Sturmian bounds for H₆⁵⁺ as a piece of the diamond lattice

Nuclei 1–6, each of charge 1, are fixed at (0,1,2), (1,0,1), (2,1,0), (3,2,1), (4,1,2) and (4,3,0), in units of 1.5/√3. An electron in ℝ³, at distances r₁, …, r₆ from them, has H = −½Δ − 1/r₁ − … − 1/r₆ in atomic units. We enclose its ground energy E.

Bounds are rounded outwards (lower ones down, upper ones up), and the ratios Mv/v up for E's lower bound and down for its upper one. Gaps and percentages of −E come from the printed bounds.

The point group is C₁, and no two sites are equivalent. The table gives the distances Rᵢⱼ, the potential of the other charges Zⱼ, and ⟨H⟩ (rounded up) in each nucleus's own 1s orbital. Distances, overlaps and matrices are shown rounded, but used unrounded.
site | to 1 | to 2 | to 3 | to 4 | to 5 | to 6 | Σ Zⱼ/Rᵢⱼ | 1s energy
1 | 0 | 1.5 | 2.45 | 2.87 | 3.46 | 4.24 | 1.95 | −2.34
2 | 1.5 | 0 | 1.5 | 2.45 | 2.87 | 3.77 | 2.35 | −2.67
3 | 2.45 | 1.5 | 0 | 1.5 | 2.45 | 2.45 | 2.56 | −2.86
4 | 2.87 | 2.45 | 1.5 | 0 | 1.5 | 1.5 | 2.76 | −2.99
5 | 3.46 | 2.87 | 2.45 | 1.5 | 0 | 2.45 | 2.12 | −2.51
6 | 4.24 | 3.77 | 2.45 | 1.5 | 2.45 | 0 | 1.98 | −2.37
Site 4 gives E ≤ −2.99, and merging all 6 units of charge gives E ≥ −18.

In the inner product of −½Δ + k²/2, k/rᵢ = Σₙ Pᵢₙ/n, where Pᵢₙ projects on the n² Sturmians of shell n about site i (hydrogen orbitals, all with exponent k). So H ≥ −k²/2 exactly when K = Σ ZᵢPᵢₙ/n is at most k (Birman–Schwinger). Past shell N, replacing 1/n by 1/(N+1) raises K and gives a lower bound on E, while replacing it by 0 gives an upper bound. As Σₙ Pᵢₙ = 1, either leaves a finite matrix.

For N = 1, K ≤ 3 + ½Σ ZᵢPᵢ₁, and that sum's nonzero eigenvalues are those of Mᵢⱼ = S(Rᵢⱼ)Zⱼ, with the overlap S(R) = (1+kR)e^(−kR). For a positive v, the top one lies between the least and greatest (Mv)ᵢ/vᵢ (Collatz–Wielandt). At k = 3.6, S(1.5) = 0.029, S(2.45) = 0.0015 and the rest are under 0.0005. Here are M and a v:
M | 1 | 2 | 3 | 4 | 5 | 6 | v | Mv/v
1 | 1 | 0.029 | 0.001 | <0.001 | <0.001 | <0.001 | 1 | 1.031
2 | 0.029 | 1 | 0.029 | 0.001 | <0.001 | <0.001 | 1 | 1.060
3 | 0.001 | 0.029 | 1 | 0.029 | 0.001 | 0.001 | 1 | 1.063
4 | <0.001 | 0.001 | 0.029 | 1 | 0.029 | 0.029 | 1 | 1.089
5 | <0.001 | <0.001 | 0.001 | 0.029 | 1 | 0.001 | 1 | 1.033
6 | <0.001 | <0.001 | 0.001 | 0.029 | 0.001 | 1 | 1 | 1.032
So K ≤ 3 + 1.089/2 ≤ 3.6, and E ≥ −6.48.
For the upper bound, K ≥ Σ ZᵢPᵢ₁. At k = 1.65, S(1.5) = 0.292, S(2.45) = 0.089, S(2.87) = 0.050, S(3.46) = 0.022, S(3.77) = 0.014 and S(4.24) = 0.0073. Here are M and a v:
M | 1 | 2 | 3 | 4 | 5 | 6 | v | Mv/v
1 | 1 | 0.292 | 0.089 | 0.050 | 0.022 | 0.007 | 3 | 1.650
2 | 0.292 | 1 | 0.292 | 0.089 | 0.050 | 0.014 | 4 | 1.743
3 | 0.089 | 0.292 | 1 | 0.292 | 0.089 | 0.089 | 5 | 1.685
4 | 0.050 | 0.089 | 0.292 | 1 | 0.292 | 0.292 | 5 | 1.744
5 | 0.022 | 0.050 | 0.089 | 0.292 | 1 | 0.089 | 3 | 1.812
6 | 0.007 | 0.014 | 0.089 | 0.292 | 0.089 | 1 | 3 | 1.749
So K reaches 1.650 ≥ 1.65, and E ≤ −1.36125.

More shells, with k tuned, give these bounds in interval arithmetic.
N | functions | tail 6/(N+1) | lower | upper | gap/(−E) | time
1 | 6 | 3 | −6.24 | −1.42 | 147% | 30 ms
2 | 30 | 2 | −4.00 | −2.14 | 57% | 20 ms
3 | 84 | 3/2 | −3.48 | −2.72 | 23% | 30 ms
4 | 180 | 6/5 | −3.36 | −3.07 | 8.8% | 50 ms
6 | 546 | 6/7 | −3.309 | −3.264 | 1.4% | 0.2 s
8 | 1224 | 2/3 | −3.301 | −3.283 | 0.55% | 1.1 s
9 | 1710 | 3/5 | −3.300 | −3.287 | 0.40% | 2.5 s
From N = 6 to 9 the gap falls like N^−3.1. The upper bound passes site 4's −2.99 by N = 4. An uncertified Ritz calculation in 294 Gaussians gives −3.295.

A cut only misprices the weight beyond it. Here, uncertified, are the N = 9 trial state's weights ⟨Pᵢₙ⟩ in percent, the Gaussians' ⟨1/rᵢ⟩ = −∂E/∂Zᵢ, and the same derivative of the N = 2 lower bound.
site | n=1 | 2 | 3 | 4 | 5 | 6 | n>6 | ⟨1/rᵢ⟩ | at N=2
1 | 1.9 | 7.4 | 19.5 | 29.3 | 24.5 | 10.5 | 6.9 | 0.427 | 0.846
2 | 9.7 | 19.8 | 28.0 | 24.2 | 11.7 | 3.3 | 3.3 | 0.610 | 1.03
3 | 27.8 | 35.9 | 25.0 | 8.5 | 1.4 | 0.5 | 0.9 | 0.904 | 1.26
4 | 39.0 | 35.1 | 16.9 | 6.2 | 1.5 | 0.5 | 0.8 | 1.03 | 1.46
5 | 7.5 | 20.8 | 34.5 | 25.1 | 7.4 | 2.1 | 2.6 | 0.601 | 0.964
6 | 4.4 | 15.1 | 30.7 | 29.0 | 12.5 | 4.0 | 4.3 | 0.527 | 0.942
So ⟨−½Δ⟩ ≈ −3.295 + 0.427 + 0.610 + 0.904 + 1.03 + 0.601 + 0.527 ≈ 0.80. Cutting only some sites from 6 shells to 2 drops the lower bound from −3.309 to −3.481 for {1} (5.2% of −E), −3.426 for {6} (3.6%), −3.412 for {2} (3.1%), −3.392 for {5} (2.5%), −3.336 for {3} (0.82%) and −3.333 for {4} (0.73%).

Multiplying every length by t, at N = 6, with the nuclear repulsion U ≥ 6.860/t:
t | E | gap/(−E) | E + U at least
0.25 | [−8.408, −8.391] | 0.20% | 19.0
0.5 | [−5.449, −5.426] | 0.42% | 8.27
0.75 | [−4.093, −4.060] | 0.81% | 5.05
1 | [−3.309, −3.264] | 1.4% | 3.55
1.25 | [−2.799, −2.734] | 2.4% | 2.68
1.5 | [−2.443, −2.350] | 4.0% | 2.13
2 | [−1.99, −1.82] | 9.3% | 1.44
E rises with t (Lieb–Simon), so each row's lower bound holds out to the next, starting from −18 at t = 0. That keeps E + U above hydrogen's −0.5 for all t ≤ 2.